Proving Temple's hypothesis for ¹A₁, ³A₁ and ³B₂ in BeH₃⁵⁺ (centred triangle, R = 1.25 bohr)

Two electrons move in the continuum around fixed nuclei: Be, H(2) and H(3) form an equilateral triangle, at a distance R from H(1) at its centre, where R = 1.25. In atomic units Ĥ = h₁ + h₂ + 1/r₁₂, with h = −∇²/2 − 1/r_H(1) − 4/r_Be − 1/r_H(2) − 1/r_H(3). Energies omit the nuclear repulsion, 2·1/1.25 + 4/1.25 + 1/2.165 + 2·4/2.165 ≈ 8.957. The point group is C2v, with H(1) at (0, 0, −0.54), Be at (0, 0, 0.71), H(2) at (0, 1.08, −1.16) and H(3) at (0, −1.08, −1.16). In each of the sectors ¹A₁ (totally symmetric), ³A₁ and ³B₂ (transforming like y), the levels are E₀ ≤ E₁ ≤ …, with each multiplet counted once. How much repulsion must a bound on E₁ keep for Temple's inequality to bound E₀?

Bounds are rounded outwards (lower ones and ρ down, upper ones up). Gaps and widths come from the printed numbers, and the gaps are rounded up.

For a normalized ψ of K symmetrized correlated Gaussians, λ = ⟨Ĥ⟩ is an upper bound and r = (Ĥ − λ)ψ is the residual. If λ < ρ ≤ E₁, then (Ĥ − E₀)(Ĥ − ρ) ≥ 0, which gives Temple's E₀ ≥ λ − ‖r‖²/(ρ − λ). Even with half its kinetic energy, h is certified to stay above −19.8. So with T the electrons' kinetic energy and any s > 0, Ĥ + c ≥ (T + s)/2 for c = 39.6 + s/2. Dividing the product by Ĥ + c discounts the residual's short wavelengths, and gives the weighted bound E₀ ≥ λ − μ(ρ + c)/(ρ − λ) for a certified μ ≥ 2⟨r|(T + s)⁻¹|r⟩. Both norms are rounded up far enough to cover the rounding of λ.

The states of h below −1.13 are counted by the eigenvalues above 1 of its Birman–Schwinger kernel. Expanding that in 2024 Sturmians, with a bound on the rest, shows that eigenvalue number 30 is at most 0.985, so there are only 29: 12×a₁ + 7×b₂ + 7×b₁ + 3×a₂. Gaussian orbitals |i⟩ approximate those, and 4×a₁ + 2×b₂ + 2×b₁ more, marked °, allow for correlation. Bounds on their residuals prove h ≥ Σ eᵢ|i⟩⟨i| − 1.13(1 − P), where P projects on all 37. These are the main ones used below, with their radius about the centre of charge, their mean inverse distance from each kind of centre (which shows where they sit) and their e:

orbital | √⟨r²⟩ | ⟨1/r_H(1)⟩ | ⟨1/r_Be⟩ | ⟨1/r_H(2)⟩ | e
1a₁ | 0.820 | 0.81 | 3.99 | 0.47 | −9.736
2a₁ | 1.04 | 1.58 | 0.95 | 0.76 | −4.691
1b₂ | 1.36 | 0.78 | 0.95 | 0.61 | −3.715
3a₁ | 1.8 | 0.56 | 1.04 | 0.41 | −3.235
4a₁ | 1.7 | 0.82 | 0.80 | 0.79 | −2.979
2b₂ | 1.8 | 0.70 | 0.69 | 0.84 | −2.865
5a₁ | 2.1 | 0.80 | 0.59 | 0.56 | −2.387
3b₂ | 2.7 | 0.47 | 0.51 | 0.39 | −1.943
7a₁ | 3.1 | 0.42 | 0.48 | 0.39 | −1.716
8a₁ | 3.0 | 0.43 | 0.50 | 0.40 | −1.692
4b₂ | 2.5 | 0.49 | 0.51 | 0.52 | −1.688
5b₂ | 3.4 | 0.39 | 0.38 | 0.40 | −1.506
13a₁° | 2.1 | 0.77 | 1.42 | 0.60 | −0.884
8b₂° | 2.1 | 0.75 | 1.26 | 0.67 | −0.577
9b₂° | 2.2 | 0.73 | 1.19 | 0.69 | −0.363

Without repulsion a configuration has its bare energy, the sum of its e. A state with an electron outside P is only known to lie above −9.736 − 1.13 = −10.866, a ceiling on every bound from these orbitals. Bazley's projection restores part of the repulsion: by Cauchy–Schwarz, 1/r₁₂ is at least the operator that is (Q r₁₂ Q)⁻¹ on a set Q of configurations and 0 elsewhere, so that replacement lowers every level. A bound is set either by an eigenvalue of the matrix inside Q or by something left outside. Q starts from the lowest two configurations. Each later step adds the lowest one outside if that holds the bound down, and otherwise the one that gains most at that step. The first few give a certificate: with their bare energies D on a diagonal and a rounded matrix M ≥ Q r₁₂ Q, completing squares in D + M⁻¹ − x leaves as many negative ones as there are eigenvalues below x. That is done with the exact M⁻¹ and shown rounded, without terms under 0.0005, and rounding M and x can leave it a little below the table's row for the same configurations. The conclusions use each table's last row, and not these short certificates. Each table also shows how far below λ the two bounds on E₀ fall with that ρ, rounded up.

¹A₁ has 16·17/2 (a₁⊗a₁) + 9·10/2 (b₂⊗b₂) + 9·10/2 (b₁⊗b₁) + 3·4/2 (a₂⊗a₂) = 232 configurations. With K = 128 (33 s), λ = −17.1347595, ‖r‖² = 1.25, s = 10, c = 44.6 and μ = 2.69×10⁻⁶.

added to Q | its bare energy | ρ set by | ρ | ρ − λ | Temple gap | weighted gap
nothing |  | 1a₁ 2a₁ | −14.427 | 2.7077595 | 0.462 | 0.0000300
(1a₁)² | −9.736 − 9.736 = −19.472 | 1a₁ 2a₁ | −14.427 | 2.7077595 | 0.462 | 0.0000300
1a₁ 2a₁ | −9.736 − 4.691 = −14.427 | Q's matrix | −13.687 | 3.4477595 | 0.363 | 0.0000242
1a₁ 4a₁ | −9.736 − 2.979 = −12.715 | Q's matrix | −13.651 | 3.4837595 | 0.359 | 0.0000239
1a₁ 13a₁° | −9.736 − 0.884 = −10.620 | Q's matrix | −13.646 | 3.4887595 | 0.359 | 0.0000239
1a₁ 7a₁ | −9.736 − 1.716 = −11.452 | Q's matrix | −13.641 | 3.4937595 | 0.358 | 0.0000239
1a₁ 3a₁ | −9.736 − 3.235 = −12.971 | Q's matrix | −13.635 | 3.4997595 | 0.358 | 0.0000239
all 232 |  | Q's matrix | −13.585 | 3.5497595 | 0.353 | 0.0000236

Dropping the repulsion already gives ρ > λ. For the first three, with x = −13.652:

rows of M | rows of M⁻¹, to four decimals | diagonal of D + M⁻¹ − x
0.550  −0.106  −0.086 | 1.8716  0.1795  0.1207 | −3.9484
−0.106  1.382  −0.411 | 0.1795  0.7893  0.1748 | 0.0143
−0.086  −0.411  1.944 | 0.1207  0.1748  0.5567 | 1.4937

The quadratic form is about −3.948(v₁ − 0.045v₂ − 0.031v₃)² + 1.497(v₃ + 0.120v₂)² + 0.0008v₂². Outside Q nothing is below 1a₁ 3a₁ at −12.971, so E₁ ≥ −13.652, against the table's −13.651.

³A₁ has 16·15/2 (a₁⊗a₁) + 9·8/2 (b₂⊗b₂) + 9·8/2 (b₁⊗b₁) + 3·2/2 (a₂⊗a₂) = 195 configurations. With K = 256 (110 s), λ = −13.647373, ‖r‖² = 0.869, s = 10, c = 44.6 and μ = 5.97×10⁻⁶.

added to Q | its bare energy | ρ set by | ρ | ρ − λ | Temple gap | weighted gap
nothing |  | 1a₁ 3a₁ | −12.971 | 0.676373 | 1.29 | 0.000280
1a₁ 2a₁ | −9.736 − 4.691 = −14.427 | 1a₁ 3a₁ | −12.971 | 0.676373 | 1.29 | 0.000280
1a₁ 3a₁ | −9.736 − 3.235 = −12.971 | 1a₁ 4a₁ | −12.715 | 0.932373 | 0.933 | 0.000205
1a₁ 4a₁ | −9.736 − 2.979 = −12.715 | Q's matrix | −12.257 | 1.390373 | 0.626 | 0.000139
1a₁ 7a₁ | −9.736 − 1.716 = −11.452 | Q's matrix | −12.242 | 1.405373 | 0.619 | 0.000138
1a₁ 13a₁° | −9.736 − 0.884 = −10.620 | Q's matrix | −12.232 | 1.415373 | 0.614 | 0.000137
1a₁ 8a₁ | −9.736 − 1.692 = −11.428 | Q's matrix | −12.226 | 1.421373 | 0.612 | 0.000136
all 195 |  | Q's matrix | −12.186 | 1.461373 | 0.595 | 0.000133

Dropping the repulsion already gives ρ > λ. For the first three, with x = −12.258:

rows of M | rows of M⁻¹, to four decimals | diagonal of D + M⁻¹ − x
1.432  −0.157  −0.378 | 0.7430  0.0725  0.1391 | −1.4260
−0.157  1.422  0.097 | 0.0725  0.7127  −0.0212 | −0.0003
−0.378  0.097  1.969 | 0.1391  −0.0212  0.5356 | 0.0786

The quadratic form is about −1.426(v₁ − 0.051v₂ − 0.098v₃)² + 0.0922(v₃ − 0.153v₂)² + 0.0012v₂². Outside Q nothing is below 1a₁ 5a₁ at −12.123, so E₁ ≥ −12.258, against the table's −12.257.

³B₂ has 16·9 (a₁⊗b₂) + 9·3 (b₁⊗a₂) = 171 configurations. With K = 256 (100 s), λ = −12.669354, ‖r‖² = 1.02, s = 10, c = 44.6 and μ = 9.35×10⁻⁶.

added to Q | its bare energy | ρ set by | ρ | ρ − λ | Temple gap | weighted gap
nothing |  | 1a₁ 2b₂ | −12.601 | 0.068354 | 15.0 | 0.004378
1a₁ 1b₂ | −9.736 − 3.715 = −13.451 | 1a₁ 2b₂ | −12.601 | 0.068354 | 15.0 | 0.004378
1a₁ 2b₂ | −9.736 − 2.865 = −12.601 | Q's matrix | −12.028 | 0.641354 | 1.60 | 0.000475
1a₁ 5b₂ | −9.736 − 1.506 = −11.242 | Q's matrix | −12.016 | 0.653354 | 1.57 | 0.000467
1a₁ 8b₂° | −9.736 − 0.577 = −10.313 | Q's matrix | −12.002 | 0.667354 | 1.53 | 0.000457
1a₁ 4b₂ | −9.736 − 1.688 = −11.424 | Q's matrix | −11.992 | 0.677354 | 1.51 | 0.000451
1a₁ 9b₂° | −9.736 − 0.363 = −10.099 | Q's matrix | −11.986 | 0.683354 | 1.50 | 0.000447
all 171 |  | Q's matrix | −11.968 | 0.701354 | 1.46 | 0.000436

Dropping the repulsion already gives ρ > λ. For the first three, with x = −12.017:

rows of M | rows of M⁻¹, to four decimals | diagonal of D + M⁻¹ − x
1.406  −0.385  −0.048 | 0.7544  0.1541  0.0286 | −0.6796
−0.385  1.957  −0.390 | 0.1541  0.5545  0.0664 | −0.0295
−0.048  −0.390  3.368 | 0.0286  0.0664  0.3050 | 1.0800

The quadratic form is about 1.080(v₃ + 0.026v₁ + 0.061v₂)² − 0.680(v₁ − 0.224v₂)² + 0.0006v₂². Outside Q nothing is below 1a₁ 3b₂ at −11.679, so E₁ ≥ −12.017, against the table's −12.016.

Below, E₀ is enclosed by λ and the smallest gap. Separate Ritz calculations bound E₁ from above. The width of E₀'s enclosure is given relative to the ionization energy (the ion's ground energy, from a separate trial function, less this level's upper bound: −9.734 + 17.134 = 7.400 for ¹A₁, −9.734 + 13.647 = 3.913 for ³A₁, −9.734 + 12.669 = 2.935 for ³B₂).

sector | leading configurations of E₀ → E₁ (uncertified) | E₀ | width | E₁ | E₁ − E₀
¹A₁ | (1a₁)² (98%) → 1a₁ 2a₁ (95%) | [−17.1347831, −17.1347595] | 0.00032% | [−13.585, −13.548] | [3.549, 3.587]
³A₁ | 1a₁ 2a₁ (98%) → 1a₁ 3a₁ (95%) | [−13.647506, −13.647373] | 0.0034% | [−12.186, −12.160] | [1.461, 1.488]
³B₂ | 1a₁ 1b₂ (91%) → 1a₁ 2b₂ (90%) | [−12.669790, −12.669354] | 0.015% | [−11.968, −11.937] | [0.701, 0.733]

The second Ritz value of ψ's Gaussians, −13.508 in ¹A₁, is above E₁ and would be a false ρ. The lowest triplet is ³A₁, as the same methods give ³B₂ ≥ −12.669790, ³B₁ ≥ −12.472 and ³A₂ ≥ −11.401.